Ten strictly correlated electrons in a dome-shaped cloud with a dome-shaped core

In continuous three-dimensional space, ten electrons have a density ρ that is the sum of a part ∝ (1 − r²/4) for r < 2, holding 2, and a part ∝ (1 − r²/16)^(3/2) for r < 4, holding 8. Pairs at distance d repel with w = 1/d. V is the least mean repulsion of any plan, a joint distribution of the 10 positions with density ρ.

Bounds on V and on integrals are rounded outwards (lower ones down, upper ones up), and percentages come from the printed numbers unless stated otherwise. The tangent's constant term is rounded down.

For a closed-form bound, project each position stereographically to a unit vector X in four dimensions, with r = 1.9 on the equator. Then 1/d = cc′/|X − X′| for c² = 3.8/(3.61 + r²). By its tangent in |X − X′|² near 1.5², 1/|X − X′| is at least 0.7037 + 0.2963 X·X′. The pair sums are squares of Σc and ΣcX less self-terms, and a mean square is at least the squared mean. With ∫ρc ≥ 7.009, ∫ρc² ≤ 5.116 and |∫ρcX| ≥ 0.35, this gives V ≥ ½[0.7037(7.009² − 5.116) + 0.2963(0.35² − 5.116)] ≥ 14.7.

Upper bounds. The mean number N(r) within r is 1, 2, … at r = 1.03, 1.33, 1.58, 1.82, 2.10, 2.37, 2.64, 2.91, 3.23. Cut ρ into 2000 thin shells of equal weight, deal them into 200 equally likely configurations, optimize each one's angles and rotate it at random. Placing electrons at N(r) = t, 1 + t, 2 + t, … for 0 < t < 1 gives V ≤ 15.4680, the zigzag t, 2 − t, 2 + t, 4 − t, 4 + t, … gives 15.4342, and annealing the deal gives 15.4269 (7 s).

Lower bounds. Suppose w ≥ g = u(r) + u(r′) + Σ_{l≤L} K_l(r, r′) P_l(cos θ) at all radii and mutual angles θ, where each kernel K_l is positive semidefinite. Summed over all pairs and self-pairs, its term is a sum of squared multipole moments, which average at least those of ρ (zero for l > 0). So V ≥ 9∫ρu + ½∬ρρK₀ − ½Σ∫ρK_l(r, r). A semidefinite program finds g in 18 radial splines, and interval arithmetic checks it everywhere, lowering it slightly where needed. Gaps to the best plan are relative to its repulsion:
L | unknowns | V ≥ | gap | time | g at r = r′ = 2.1
0 | 171 | 11.5138 | 25% | 5 s | 0.238
1 | 342 | 14.7578 | 4.3% | 4 s | 0.335 + 0.138 cos θ
2 | 513 | 15.2836 | 0.93% | 8 s | 0.364 + 0.184 cos θ + 0.058 P₂
3 | 684 | 15.4007 | 0.17% | 7 s | 0.382 + 0.215 cos θ + 0.093 P₂ + 0.026 P₃
4 | 855 | 15.4008 | 0.17% | 9 s | 0.382 + 0.215 cos θ + 0.093 P₂ + 0.026 P₃
Terms of g under 0.0005 in size are left out.

So 15.4008 ≤ V ≤ 15.4269. What follows is uncertified. In the best plan, multipole fluctuations account for 14% of the unrounded gap (l = 1), 17% (l = 2) and 10% (l = 3). The rest is any other l, w − g on the plan's pairs, and discretization.

The bound's derivative approximates the Kantorovich potential v = δV/δρ; a trap −v would balance the repulsion. The last three columns are averages over the best plan, for an electron at r and for the count within r:
r | N(r) | ρ | v − v(3.6) | r² × outward force | distance to nearest neighbour | count's variance
0.58 | 0.20 | 0.23 | 2.21 | 0.17 | 1.8 | 0.16
0.85 | 0.59 | 0.22 | 2.06 | 0.49 | 1.9 | 0.24
1.2 | 1.52 | 0.18 | 1.80 | 1.20 | 1.9 | 0.51
1.5 | 2.65 | 0.15 | 1.55 | 2.00 | 1.9 | 0.44
1.7 | 3.50 | 0.12 | 1.37 | 2.56 | 2.0 | 0.53
2 | 4.67 | 0.066 | 1.11 | 3.42 | 2.0 | 0.25
2.2 | 5.36 | 0.059 | 0.945 | 4.00 | 2.1 | 0.48
2.5 | 6.47 | 0.048 | 0.705 | 4.75 | 2.3 | 0.98
2.8 | 7.59 | 0.037 | 0.486 | 5.38 | 2.5 | 0.73
3 | 8.29 | 0.029 | 0.352 | 5.78 | 2.7 | 0.84
3.4 | 9.41 | 0.015 | 0.109 | 6.48 | 3.0 | 0.24
3.6 | 9.76 | 0.0084 | 0 | 6.80 | 2.9 | 0.18

How closely the rounded series for g follow w at r = r′ = 2.1 (rounded and not yet lowered, they can slightly exceed it):
θ | w | L = 1 | L = 2 | L = 4
15° | 1.824 | 0.468 | 0.594 | 0.694
30° | 0.920 | 0.455 | 0.560 | 0.635
45° | 0.622 | 0.433 | 0.509 | 0.553
60° | 0.476 | 0.404 | 0.449 | 0.467
75° | 0.391 | 0.371 | 0.388 | 0.392
90° | 0.337 | 0.335 | 0.335 | 0.336
105° | 0.300 | 0.299 | 0.293 | 0.298
120° | 0.275 | 0.266 | 0.265 | 0.274
150° | 0.246 | 0.215 | 0.241 | 0.245
180° | 0.238 | 0.197 | 0.238 | 0.234

Each program's dual is a relaxed pair distribution. In any plan 10 + 2⟨Σ_{i<j} P_l(cos θ)⟩ is a mean square, but these distributions need to keep it nonnegative only for l ≤ L:
l | L = 1 | L = 2 | L = 4 | plan
1 | 0.2 | 0.1 | 0.04 | 0.1
2 | −31 | 1.2 | 1.2 | 0.8
3 | 23 | −19 | 0.8 | 0.2
4 | 35 | 44 | 5 | 1.9
5 | −4 | 0.9 | 28 | 26
6 | −5 | 23 | 7 | 17

Some of the plan's configurations, as radii and angles from the outermost, with their repulsion before rounding:
3.8 at 0°, 2.7 at 129°, 2.5 at 114°, 2.4 at 126°, 2.4 at 126°, 1.8 at 69°, 1.7 at 65°, 1.6 at 59°, 1.5 at 57°, 0.46 at 174°: repulsion 15.5
3.6 at 0°, 2.8 at 127°, 2.7 at 124°, 2.6 at 120°, 2.5 at 116°, 1.8 at 71°, 1.6 at 61°, 1.5 at 63°, 1.4 at 59°, 0.67 at 178°: repulsion 15.5
3.4 at 0°, 2.8 at 121°, 2.8 at 121°, 2.7 at 119°, 2.7 at 119°, 1.7 at 67°, 1.6 at 67°, 1.4 at 64°, 1.3 at 61°, 0.80 at 179°: repulsion 15.4
3.4 at 0°, 3.1 at 115°, 3.0 at 108°, 2.3 at 127°, 2.3 at 124°, 2.0 at 69°, 1.7 at 66°, 1.3 at 63°, 1.2 at 57°, 0.90 at 161°: repulsion 15.4
3.3 at 0°, 3.2 at 117°, 3.0 at 102°, 2.2 at 122°, 2.2 at 130°, 2.1 at 69°, 1.8 at 67°, 1.3 at 65°, 1.0 at 53°, 0.99 at 153°: repulsion 15.4